Bose–Hubbard model on the triangular tube at filling 1/4

Each site of the infinite triangular tube (three legs, joined by a triangle of rungs at every step) holds any number of bosons, n = b†b. A site has 2 leg bonds and 2 rung bonds.
H = −Σ_leg K_ij − ½ Σ_rung K_ij + Σ u_i, with K_ij = b_i†b_j + h.c. and u = 3n(n − 1).
Bound e, the lowest energy per site at mean density ⟨n⟩ = 1/4.

Bounds and percentage ranges are rounded outwards (lower ends down, upper ends up). Gaps and other percentages come from the printed numbers.

Anderson's bound writes H as a sum of overlapping cluster Hamiltonians h, each at least its lowest level. A chemical potential handles the density: replacing u by v = u + 3n shifts e by 0.75. Each h conserves N = Σ n, so small N can be diagonalized (levels at or near the minimum are rounded down, to certified floors). For the tail of large N, h is bounded by a sum of one-site floors, since ±K_ij ≤ n_i + n_j.
A leg bond has h = −K₁₂ + (1/3)(v₁ + v₂). On |1, 1⟩, |2, 0⟩ (symmetrized) it is [2, −2; −2, 4]. For N = 0…2 the lowest levels are 0, −0.0001, 0.764. For whole n the floor is n² − n ≥ 0 on each end, so h ≥ 0 for all N.
A rung bond has 1/2 times the h of a leg bond.
So e ≥ −0.75 − 0.0001 − 0.0001 ≥ −0.751.

For the star of bonds around a site, let h be 0.49u + 1.28n at the centre, plus the mean of 0.28u + 0.77n − K over its 2 leg neighbours, plus the mean of 0.23u + 0.3n − 0.5K over its 2 rung neighbours. For N = 0…5 the lowest levels are 0, −0.1317, −0.1314, −0.023, 0.218, 0.654. For whole n the floor is 1.47n² − 1.69n ≥ 0.6n − 0.82 on the centre, 0.42n² − 0.535n ≥ 0.6n − 0.715 on each of 2 tips and 0.345n² − 0.445n ≥ 0.6n − 0.71 on each of 2 tips, so h ≥ 0.6N − 3.67, which is at least −0.07 from N = 6 on. The stars add up to H with u replaced by u + 2.35n, so e ≥ −0.5875 − 0.1317 ≥ −0.720.

Trial states bound e from above. The best Gutzwiller product of one-site states that was found has probabilities P(0), P(1), … ≈ 0.759, 0.233, 0.008, <0.001, … with |⟨b⟩| = 0.48. From its unrounded amplitudes, on-site energy 0.05072 and hopping −0.70271 give e ≤ −0.651. Products of clusters of 2 sites, holding 1/2 of the leg bonds, give −0.656. Matrix-product states of bond dimension 2, 4, 8 and 12 give −0.666, −0.672, −0.674 and −0.674.

In the table, a cluster's bonds first have equal weights within a class, each with its share of its ends. Then each u, n and bond gets its own weight. The chemical potential is optimized for every entry. Sectors up to the listed N (lower for a row's smaller clusters) are certified one by one, on symmetric states, which hold the lowest level by Perron–Frobenius. A double star is a bond and every bond that touches it. A star's rim is the bonds among its tips. 'With all neighbours' adds every adjacent site, and all bonds among them. A ball of radius 2 has the sites within two steps of one, and their bonds. An asterisk means that the tail's floor is reached, so a higher N could do better. Gaps from the reweighted bounds to −0.674 are relative to T = 0.709, the size of the hopping energy in the matrix-product state.
clusters | sites | N ≤ | states in the largest sector | e ≥ (equal) | e ≥ (reweighted) | gap | seconds
bonds | 2, 2 | 24 | 13 | −0.751 | −0.751 | 11% | 0.1
triangles + leg bonds | 3, 2 | 4 | 4 | −0.751 | −0.751 | 11% | 0.04
4-rings | 4 | 5 | 14 | −0.751 | −0.751 | 11% | 0.02
stars | 5 | 6 | 80 | −0.725 | −0.720 | 6.5% | 0.1
stars with their rims | 5 | 6 | 80 | −0.725 | −0.719 | 6.3% | 0.1
sections 2 sites long | 6 | 7 | 76 | −0.711 | −0.711 | 5.2% | 0.05
double stars | 8, 7 | 10 | 3806 | −0.707 | −0.703 | 4.1% | 2
bonds with all neighbours | 8, 7 | 10 | 5156 | −0.705 | −0.703 | 4.1% | 2
triangles with all neighbours | 9 | 11 | 6624 | −0.697 | −0.696 | 3.1% | 2
balls of radius 2 | 11 | 13 | 291148 | −0.692 | −0.690 | 2.3% | 160
sections 4 sites long | 12 | 12 | 114533 | −0.697* | −0.692* | 2.5% | 21

Once averaged over the lattice's symmetries, a state has the same ⟨n⟩, ⟨u⟩ and ⟨K⟩ throughout each class, and reweighting exploits that. The optimum of the equally weighted balls of radius 2 has these uncertified averages:
part | averages | its best share of the class's u or K
α: 1 site of degree 4 | ⟨n⟩ = 0.24, ⟨u⟩ = 0.030 | 0.25
β: 2 sites of degree 4 | ⟨n⟩ = 0.26, ⟨u⟩ = 0.028 | 0.28
γ: 2 sites of degree 4 | ⟨n⟩ = 0.25, ⟨u⟩ = 0.027 | 0.24
δ: 2 sites of degree 1 | ⟨n⟩ = 0.27, ⟨u⟩ = 0.020 | 0.05
ε: 4 sites of degree 3 | ⟨n⟩ = 0.25, ⟨u⟩ = 0.027 | 0.18
2 leg bonds α–β | ⟨K⟩ = 0.47 | 0.49
2 rung bonds α–γ | ⟨K⟩ = 0.46 | 0.48
2 leg bonds β–δ | ⟨K⟩ = 0.51 | 0.19
4 rung bonds β–ε | ⟨K⟩ = 0.47 | 0.37
1 rung bond γ–γ | ⟨K⟩ = 0.46 | 0.12
4 leg bonds γ–ε | ⟨K⟩ = 0.48 | 0.32
2 rung bonds ε–ε | ⟨K⟩ = 0.47 | 0.03
After reweighting, ⟨u⟩ = 0.029 on sites, ⟨K⟩ = 0.48 on leg bonds and ⟨K⟩ = 0.47 on rung bonds. Leaving the weights of n, of u or of the bonds unoptimized gives −0.691, −0.691 or −0.691. With all weights free, also making equivalent sites agree on every P(n) up to n = 4 adds nothing visible. At the reweighted optimum (−0.690) the 11-site cluster has N = 2 and 3 with weights 0.25 and 0.75, and P(n) ≈ 0.755, 0.240, 0.005, <0.001, … on a site of degree 4, against 0.756, 0.238, 0.006, <0.001, … in the matrix-product state. Thus −0.690 ≤ e ≤ −0.674, and the Gutzwiller bound is too high by 3.2% to 5.6% of T.

With the hopping scaled by s, using reweighted triangles with all neighbours:
s | e ≥ | Gutzwiller e ≤ | its largest |⟨b⟩|
1/4 | −0.167 | −0.148 | 0.46
1/2 | −0.340 | −0.309 | 0.47
3/4 | −0.516 | −0.478 | 0.48
5/4 | −0.877 | −0.829 | 0.49
3/2 | −1.059 | −1.008 | 0.49
2 | −1.427 | −1.371 | 0.49
As e is concave in s, the true hopping energy at s = 1 is at least (−1.427 + 0.674)/1 = −0.753 and at most (−0.674 + 0.167)/0.75 = −0.676.